Ten neutrons in the 0j15/2 shell with a delta force: bounds on the lowest I = 2 level

Ten neutrons occupy one j = 15/2 orbit, a finite basis of 16 states. In MeV,
H = −2 n₀ − 0.49 n₂ − 0.27 n₄ − 0.18 n₆ − 0.13 n₈ − 0.09 n₁₀ − 0.06 n₁₂ − 0.04 n₁₄,
where n_J counts the pairs of angular momentum J = 0, 2, …, 14. The pair energies are those of an attractive contact force, scaled and rounded. Bound E, the lowest of the eleven levels with total spin I = 2.

Bounds are rounded outwards (lower ones down, upper ones up), and the certificate's collected terms down. Gaps and percentages come from the printed numbers.

⟨H⟩ depends only on the mean n_J ≥ 0, so minimizing it under any conditions that every state obeys bounds E from below. There are 10·9/2 = 45 pairs, so E ≥ 45·(−2) = −90. Written as a sum over pairs, I² fixes X = 6 n₂ + 20 n₄ + 42 n₆ + 72 n₈ + 110 n₁₀ + 156 n₁₂ + 210 n₁₄ at I(I + 1) + 10·8·j(j + 1) = 6 + 5100 = 5106. These sum rules give −42.344, at n₀ = 724/35 and n₁₄ = 851/35.

The square of the rank-k multipole operator (k = 2, …, 15) can't be negative. Recoupled into pairs, it is G_k = 10 + 2 Σ R_k(J) n_J ≥ 0, with R_k(J) = −16{15/2 15/2 J; 15/2 15/2 k} (a 6j symbol). The six holes form pairs too. In a channel of w = 2J + 1 states, reordering the operators counts h_J = n_J + w(1 − 2·10/16) ≥ 0 of them, so n₀ ≥ 1/4, n₂ ≥ 5/4, n₄ ≥ 9/4, n₆ ≥ 13/4, n₈ ≥ 17/4, n₁₀ ≥ 21/4, n₁₂ ≥ 25/4 and n₁₄ ≥ 29/4. With v particles unpaired (the seniority), the quasi-spin Casimir gives n₀ = (10 − v)(8 − v)/32. The levels divide into 1 with v = 2, 3 with v = 4 and 7 with v = 6, so n₀ ≤ 3/2.

Of these 23 inequalities the minimum violates 14. Each step imposes the violated one that raises the bound most. Only the closest runners-up are named, and bounds come from the unrounded minima.
1. G₁₅ ≈ 10 − 2 n₀ − 1.3725 n₂ − 0.5635 n₄ − 0.1342 n₆ − 0.0175 n₈ − 0.0011 n₁₀ − 3×10⁻⁵ n₁₂ − 2×10⁻⁷ n₁₄ is −31.4 there. Imposing G₁₅ ≥ 0 gives E ≥ −13.363, at n₀ ≈ 4.79, n₈ ≈ 24.19 and n₁₄ ≈ 16.02. In its place, n₀ ≤ 3/2 would give −13.628, G₇ (which was −40) would give −18.626 and G₃ (which was −45) would give −19.998.
2. Imposing n₀ ≤ 3/2 gives E ≥ −8.974, at n₀ = 3/2, n₂ ≈ 3.13, n₆ ≈ 20.19 and n₁₄ ≈ 20.19. In its place, n₂ ≥ 5/4 would give −12.204, G₁₃ (which was −12) would give −12.352 and n₄ ≥ 9/4 would give −12.480.
3. G₁₃ ≈ 10 − 2 n₀ + 0.4471 n₂ + 0.474 n₄ − 0.7567 n₆ − 0.5047 n₈ − 0.0927 n₁₀ − 0.0054 n₁₂ − 0.0001 n₁₄ is −6.88 there. Imposing G₁₃ ≥ 0 gives E ≥ −8.835, at n₀ = 3/2, n₂ ≈ 3.67, n₄ ≈ 2.87, n₈ ≈ 19.82 and n₁₄ ≈ 17.14. In its place, G₄ (which was −20) would give −8.852.
4. Imposing n₁₂ ≥ 25/4 gives E ≥ −8.788, at n₀ = 3/2, n₂ ≈ 4.42, n₄ ≈ 1.08, n₈ ≈ 18.73, n₁₂ = 25/4 and n₁₄ ≈ 13.02. In its place, G₅ (which was −20) would give −8.791.
5. Imposing n₁₀ ≥ 21/4 gives E ≥ −8.757, at n₀ = 3/2, n₂ ≈ 4.64, n₆ ≈ 3.05, n₈ ≈ 12.37, n₁₀ = 21/4, n₁₂ = 25/4 and n₁₄ ≈ 11.94. In its place, G₅ (which was −12) would give −8.760.
6. Imposing n₄ ≥ 9/4 gives E ≥ −8.734, at n₀ = 3/2, n₂ ≈ 3.20, n₄ = 9/4, n₆ ≈ 9.47, n₈ ≈ 3.59, n₁₀ = 21/4, n₁₂ = 25/4 and n₁₄ ≈ 13.49. In its place, G₅ (which was −9.2) would give −8.736.
7. G₇ ≈ 10 − 2 n₀ + 0.0706 n₂ + 0.7365 n₄ − 0.6279 n₆ + 0.0953 n₈ + 0.3192 n₁₀ − 0.4519 n₁₂ − 0.3395 n₁₄ is −2.45 there. Imposing G₇ ≥ 0 gives E ≥ −8.723, at n₀ = 3/2, n₂ ≈ 3.46, n₄ = 9/4, n₆ ≈ 6.40, n₈ ≈ 6.94, n₁₀ = 21/4, n₁₂ = 25/4 and n₁₄ ≈ 12.95. In its place, n₈ ≥ 17/4 would give −8.732.
8. G₅ = 10 − (25194 n₀ + 9386 n₂ − 8758 n₄ − 7462 n₆ + 6738 n₈ + 4914 n₁₀ − 9438 n₁₂ + 11154 n₁₄)/12597 is −2.8 there. Imposing G₅ ≥ 0 gives E ≥ −8.698, at n₀ = 3/2, n₂ ≈ 2.83, n₄ ≈ 3.62, n₆ ≈ 7.38, n₈ ≈ 4.80, n₁₀ = 21/4, n₁₂ = 25/4 and n₁₄ ≈ 13.37.
9. G₃ = 10 − (881790 n₀ + 642694 n₂ + 194470 n₄ − 236642 n₆ − 400722 n₈ − 164970 n₁₀ + 294294 n₁₂ + 248430 n₁₄)/440895 is −0.14 there. Imposing G₃ ≥ 0 gives E ≥ −8.685, at n₀ = 3/2, n₂ ≈ 2.79, n₄ ≈ 3.60, n₆ ≈ 7.38, n₈ ≈ 4.87, n₁₀ = 21/4, n₁₂ = 25/4 and n₁₄ ≈ 13.35.
Now all 23 hold, and G₁₅, G₁₃ and n₄ ≥ 9/4 are no longer tight. For a certificate, subtract the conditions with rounded multipliers, collect terms, and give all 45 pairs the lowest coefficient:
H ≥ H − 1.321 (3/2 − n₀) − 0.005058 h₁₂ − 0.004569 h₁₀ − 0.02793 G₇ − 0.05491 G₅ − 0.09435 G₃ − 0.001886 (X − 5106)
≥ 5.93211 − 0.32462 n₀ − 0.32484 n₂ − 0.32486 n₄ − 0.32485 n₆ − 0.32484 n₈ − 0.32483 n₁₀ − 0.32482 n₁₂ − 0.32480 n₁₄
≥ 5.93211 − 45·0.32486 ≥ −8.687. The unrounded certificate, which isn't printed, proves the stronger −8.685.
Leaving out one group at a time, the linear program falls to −10.027 without the odd-rank G_k, to −9.987 without seniority and to −8.692 without the hole pairs, and can spare the even-rank G_k.

Trial states in this sector bound E from above. One of greatest G₂, with n_J ≈ 1.06, 2.28, 4.82, 5.23, 6.19, 5.88, 7.75, 11.79, gives E ≤ −7.755. The best I = 2 vector in 330 determinants (20 ms), with n_J ≈ 1.50, 2.58, 3.65, 4.92, 5.98, 7.02, 8.45, 10.91, gives E ≤ −8.487. (The state of seniority 2 does as well, to three decimals.) The best vector's excess of 0.200 MeV over −8.687 comes from the certificate's terms (multiplier times value in the unrounded state), led by 0.05491·1.25 for G₅ (34%), 0.02793·2.07 for G₇ (29%), 0.09435·0.542 for G₃ (26%), 0.005058·2.20 for h₁₂ (6%) and 0.004569·1.77 for h₁₀ (4%).

For O of the form a†a†a† (T1) or a†a†a (T2), the three-body terms of O†O + OO† ≥ 0 cancel, which leaves 40 matrix conditions on the n_J, of size ≤ 8. Step 9 violates 22, above all T2 at rank 9/2. That one implies −33 n₀ + 12 n₂ + 38 n₄ + 10 n₆ − 6 n₈ + 20 n₁₀ + 89 n₁₂ − 80 n₁₄ ≥ 0, where step 9 has −241, and this cut alone gives −8.675. With all 40, a minimum (uncertified) has n_J ≈ 1.50, 2.80, 3.33, 5.08, 6.07, 6.81, 8.39, 11.02.
conditions | E ≥ | gap | time
sum rules | −42.344 | 1358% | <1 ms
linear program | −8.685 | 7.9% | 2 ms
+ T1 | −8.678 | 7.7% | 20 ms
+ T2 | −8.532 | 1.8% | 60 ms
Gaps to the upper bound are shares of the 2.494 MeV of binding below −5.993, the mean energy of all states. So −8.532 ≤ E ≤ −8.487 MeV, with the lower bound from the T2 row, whose own certificate isn't printed.

Nearby spins have these numbers of levels, two lower bounds and upper bound.
I | levels | linear program | + T1, T2 | E ≤
0 | 6 | −10.01 | −10.00 | −9.99
1 | 2 | −7.00 | −6.73 | −6.08
2 | 11 | −8.69 | −8.54 | −8.48
3 | 9 | −7.69 | −7.44 | −7.09
4 | 17 | −8.66 | −8.51 | −8.25
5 | 13 | −7.65 | −7.41 | −7.10
6 | 22 | −8.62 | −8.48 | −8.17
7 | 17 | −7.60 | −7.36 | −7.03
The ground state lies at or below −9.99. Run on all 30 possible spins, listed or not, the linear program proves that it has I = 0, the least bound among the rest being −8.69 at I = 2.